A sum of squares for three coupled anharmonic coordinates

(a) A particle in three dimensions has H = −∇² + V with V = 9x⁴ + 4x²y² + z⁴/2 + 4xz + y²/4 (ħ²/2m = 1). E₀ is its lowest energy. Enclose E₀ between a sum of squares and a Gaussian.
(b) As in (a), with V = 9x⁴ + 4x²y² + 4z⁴ + 4xz + y²/4.
(c) As in (a), with V = 9x⁴ + 4x²y² + 9z⁴ + 4xz + y²/4.

Bounds are rounded outwards (lower ones down, upper ones up). Gaps and percentages come from the rounded numbers as printed.

(a) For any real vector field W, H = ΣAᵢ†Aᵢ + U with Aᵢ = ∂ᵢ + Wᵢ and U = V + div W − |W|². So E₀ ≥ min U.

W = (x/2, y/2, z/2) has div W = 3/2 and |W|² = x²/4 + y²/4 + z²/4, so
  U = 9x⁴ + 4x²y² + z⁴/2 − x²/4 + 4xz − z²/4 + 3/2
    = 9(x² − z²/9 − 1/8)² + (7/18)(z² − 9/7)² + 4x²y² + 2(xz + 1/2)² + 2(x + z/2)² + 97/448
and E₀ ≥ 97/448 > 0.21.

W = (7x/3 + 2z/3, y/2, 2x/3 + 2z/3) has div W = 7/2 and |W|² = 53x²/9 + 4xz + y²/4 + 8z²/9, so
  U = 9x⁴ + 4x²y² + z⁴/2 − 53x²/9 − 8z²/9 + 7/2
    = 9(x² − 53/162)² + (1/2)(z² − 8/9)² + 4x²y² + 6245/2916
and E₀ ≥ 6245/2916 > 2.14.

Upper bound. Let ψ² be Gaussian with covariance C = [[α, 0, κ], [0, β, 0], [κ, 0, δ]] and mean 0, so that its kinetic energy is tr C⁻¹/4. Here ⟨V⟩ = 27α² + 4αβ + 3δ²/2 + 4κ + β/4. With α = 1/6, β = 1/2, δ = 1/2 and κ = −1/15, E₀ ≤ (225/142 + 1/2 + 75/142) + (3/4 + 1/3 + 3/8 − 4/15 + 1/8) = 16739/4260 < 3.93.

So 2.14 ≤ E₀ ≤ 3.93, a gap of 37% of the zero-point energy (4.78). Numerically (uncertified) E₀ ≈ 3.835. On the same scale the lower bounds 0.21 and 2.14 miss it by 76% and 35%, and the upper by 2.0%.

(b) W = (x/2, y/2, z/2) has div W = 3/2 and |W|² = x²/4 + y²/4 + z²/4, so
  U = 9x⁴ + 4x²y² + 4z⁴ − x²/4 + 4xz − z²/4 + 3/2
    = 9(x² − 1/8)² + 4(z² − 9/32)² + 4x²y² + 2(x + z)² + 267/256
and E₀ ≥ 267/256 > 1.04.

W = (2x, y/2, z) has div W = 7/2 and |W|² = 4x² + y²/4 + z², so
  U = 9x⁴ + 4x²y² + 4z⁴ − 4x² + 4xz − z² + 7/2
    = 9(x² − z²/18 − 1/3)² + (143/36)(z² − 60/143)² + 4x²y² + x²z² + 2(x + z)² + 515/286
and E₀ ≥ 515/286 > 1.80.

W = (2x + z/2, y/2, x/2 + 3z/2) has div W = 4 and |W|² = 17x²/4 + 7xz/2 + y²/4 + 5z²/2, so
  U = 9x⁴ + 4x²y² + 4z⁴ − 17x²/4 + xz/2 − 5z²/2 + 4
    = 9(x² − z²/36 − 1/4)² + (575/144)(z² − 9/25)² + 4x²y² + x²z²/2 + (1/4)(x + z)² + 73/25
and E₀ ≥ 73/25 = 2.92.

Upper bound. Here ⟨V⟩ = 27α² + 4αβ + 12δ² + 4κ + β/4. With α = 1/6, β = 1/2, δ = 1/4 and κ = −1/40, E₀ ≤ (300/197 + 1/2 + 200/197) + (3/4 + 1/3 + 3/4 − 1/10 + 1/8) < 4.90.

So 2.92 ≤ E₀ ≤ 4.90, a gap of 39% of the zero-point energy (5.10). Numerically (uncertified) E₀ ≈ 4.770. On the same scale the lower bounds 1.04, 1.80 and 2.92 miss it by 73%, 58% and 36%, and the upper by 2.5%.

(c) W = (x/2, y/2, z/2) has div W = 3/2 and |W|² = x²/4 + y²/4 + z²/4, so
  U = 9x⁴ + 4x²y² + 9z⁴ − x²/4 + 4xz − z²/4 + 3/2
    = 9(x² − 1/8)² + 9(z² − 1/8)² + 4x²y² + 2(x + z)² + 39/32
and E₀ ≥ 39/32 > 1.21.

W = (2x, y/2, 2z) has div W = 9/2 and |W|² = 4x² + y²/4 + 4z², so
  U = 9x⁴ + 4x²y² + 9z⁴ − 4x² + 4xz − 4z² + 9/2
    = 9(x² − z²/18 − 1/3)² + (323/36)(z² − 6/17)² + 4x²y² + x²z² + 2(x + z)² + 81/34
and E₀ ≥ 81/34 > 2.38.

W = (2x + z/2, y/2, x/2 + 2z) has div W = 9/2 and |W|² = 17x²/4 + 4xz + y²/4 + 17z²/4, so
  U = 9x⁴ + 4x²y² + 9z⁴ − 17x²/4 − 17z²/4 + 9/2
    = 9(x² − 17/72)² + 9(z² − 17/72)² + 4x²y² + 1007/288
and E₀ ≥ 1007/288 > 3.49.

Upper bound. Here ⟨V⟩ = 27α² + 4αβ + 27δ² + 4κ + β/4. With α = 1/6, β = 1/2, δ = 1/6 and κ = 0, E₀ ≤ (3/2 + 1/2 + 3/2) + (3/4 + 1/3 + 3/4 + 1/8) = 131/24 < 5.46.

So 3.49 ≤ E₀ ≤ 5.46, a gap of 36% of the zero-point energy (5.53). Numerically (uncertified) E₀ ≈ 5.311. On the same scale the lower bounds 1.21, 2.38 and 3.49 miss it by 74%, 53% and 33%, and the upper by 2.7%.